Quantum bond vibrations in a C₁₈H₁₂ skeleton with one five-membered ring, one six-membered ring, one seven-membered ring and one eight-membered ring

In a Su–Schrieffer–Heeger model without Coulomb terms, 18 π electrons in all, each of spin ½, move on 18 carbon atoms, bonded along 1–2–3–4–5–6–7–8–1, 3–17–16–15–14–13–12–11–10–9–5, 4–18–10, 14–18. The one-electron matrix h has −t on each of the 21 bonds, and each t is the coordinate of its own untruncated oscillator, with the potential (t − 1)²/κ and the quantum ω. In units of an unstrained bond's hopping, κ = 0.5 and ω = 0.05. Enclose the ground energy E, counted from the free oscillators' zero-point energy.

Bounds are rounded outwards (lower ones down, upper ones up), and both terms of a bond's energy are rounded so as to lower it. The tables' gaps come from the printed numbers.

At t = 1, det(x + h) = x²(x − 1)(x² − 2)(x¹³ + x¹² − 18x¹¹ − 18x¹⁰ + 124x⁹ + 122x⁸ − 412x⁷ − 394x⁶ + 675x⁵ + 619x⁴ − 485x³ − 417x² + 102x + 78). The occupied Hückel levels are −2.535, −1.992, −1.851, −1.592, −1.414, −1.129, −1.000, −0.559, 0, which before rounding give −24.141. A Lewis structure that doubles 1–2, 3–17, 4–18, 5–6, 7–8, 9–10, 11–12, 13–14, 15–16, at t = 1.5, gives E ≤ −9·2.5 = −22.5.

At any geometry the electrons' energy is at least −tr|X|, with X = h − μ, and tr|X| ≤ tr(A + XA⁻¹X)/2 for every matrix A > 0. That is quadratic in the t's, so H lies above a set of softened harmonic oscillators. For μ = 0 and a diagonal A, each atom adds −A/2. A bond gains −ct², with c the mean of 1/A on its two atoms, and its ground energy is −c/(1 − κc) + (ω/2)(√(1 − κc) − 1).
A = 2, as in McClelland's bound, gives E ≥ −18·1 − 21(0.6667 + 0.0034) = −32.0721. Better, take A = 1.9 on the twelve atoms with two bonds and 2.3 on the six atoms with three bonds:
eight bonds of type 2–2: c = 10/19, 1 − κc = 14/19, energy −0.7143 − 0.0036
eight bonds of type 2–3: c = 210/437, 1 − κc = 332/437, energy −0.6326 − 0.0033
five bonds of type 3–3: c = 10/23, 1 − κc = 18/23, energy −0.5556 − 0.0029
So E ≥ −(12·1.9 + 6·2.3)/2 − 8·0.7179 − 8·0.6359 − 5·0.5585 = −31.9229.

From above, relaxing the bonds to t = 1 + κp, with p the bond order, moves the levels to −3.21, −2.57, −2.40, −2.07, −1.84, −1.47, −1.28, −0.76, −0.09, at an elastic cost of 3.644. From the unrounded levels, that determinant gives E ≤ −27.746, and mixing in states with one phonon and one electron–hole pair gives E ≤ −27.780 (50 ms). The unrounded levels' HOMO–LUMO gap goes from 0 to 0.161. The tables give upper minus lower bound relative to the upper bound's gain over Hückel, here 3.639. The choice A = |X|, with μ at the Fermi level, makes the inequality exact at one geometry. At the relaxed one its diagonal is 1.71, 1.55, 1.98, 1.82, 2.00, 1.59, 1.71, 1.60, 1.55, 2.02, 1.61, 1.76, 1.64, 2.01, 1.56, 1.73, 1.59, 1.95. The first two rows are worked above, and the last bound is a separate certificate with a full matrix A.
A | E ≥ | gap
a number | −32.0721 | 118%
by number of bonds | −31.9229 | 114%
|X| with every t ≈ 1.29 | no bound: A is singular | undefined
|X| at the relaxed geometry | no bound: the oscillators are unstable | undefined
optimized (40 ms) | −28.048 | 7.4%

The optimized A leaves frequencies of 0.20 to 0.88 times ω. Against the determinant it loses 0.302, 35% of that in the potential's minimum and 65% in zero-point energy, while the phonon admixture gains 0.034. Uncertified:
bonds | relaxed t | mean t in the lower bound
1–2 | 1.26 | 1.33
1–8 | 1.38 | 1.31
2–3 | 1.33 | 1.26
3–4 | 1.21 | 1.23
3–17 | 1.23 | 1.30
4–5 | 1.22 | 1.22
4–18 | 1.30 | 1.27
5–6 | 1.18 | 1.24
5–9 | 1.37 | 1.32
6–7 | 1.41 | 1.35
7–8 | 1.23 | 1.29
9–10 | 1.22 | 1.26
10–11 | 1.34 | 1.28
10–18, 14–18 | 1.24 | 1.25
11–12 | 1.28 | 1.33
12–13 | 1.38 | 1.33
13–14 | 1.24 | 1.29
14–15 | 1.32 | 1.25
15–16 | 1.28 | 1.35
16–17 | 1.37 | 1.30

one change | range of relaxed t | E ≥, relaxed A | E ≥, optimized A | E ≤ | gap
ω = 0.03 | as above | unstable | −27.966 | −27.767 | 5.5%
ω = 0.3 | as above | unstable | −28.794 | −27.911 | 23%
ω = 0.5 | as above | unstable | −29.274 | −27.993 | 33%
ω = 1 | as above | unstable | −30.328 | −28.153 | 54%
κ = 0.1 | 1.04 to 1.08 | unstable | −24.977 | −24.866 | 15%
κ = 0.2 | 1.08 to 1.16 | unstable | −25.752 | −25.592 | 11%
κ = 0.3 | 1.12 to 1.24 | unstable | −26.519 | −26.319 | 9.2%
κ = 1.2 | 1.38 to 2.06 | unstable | −33.474 | −33.013 | 5.2%
κ = 1.5 | 1.45 to 2.35 | unstable | −35.861 | −35.336 | 4.7%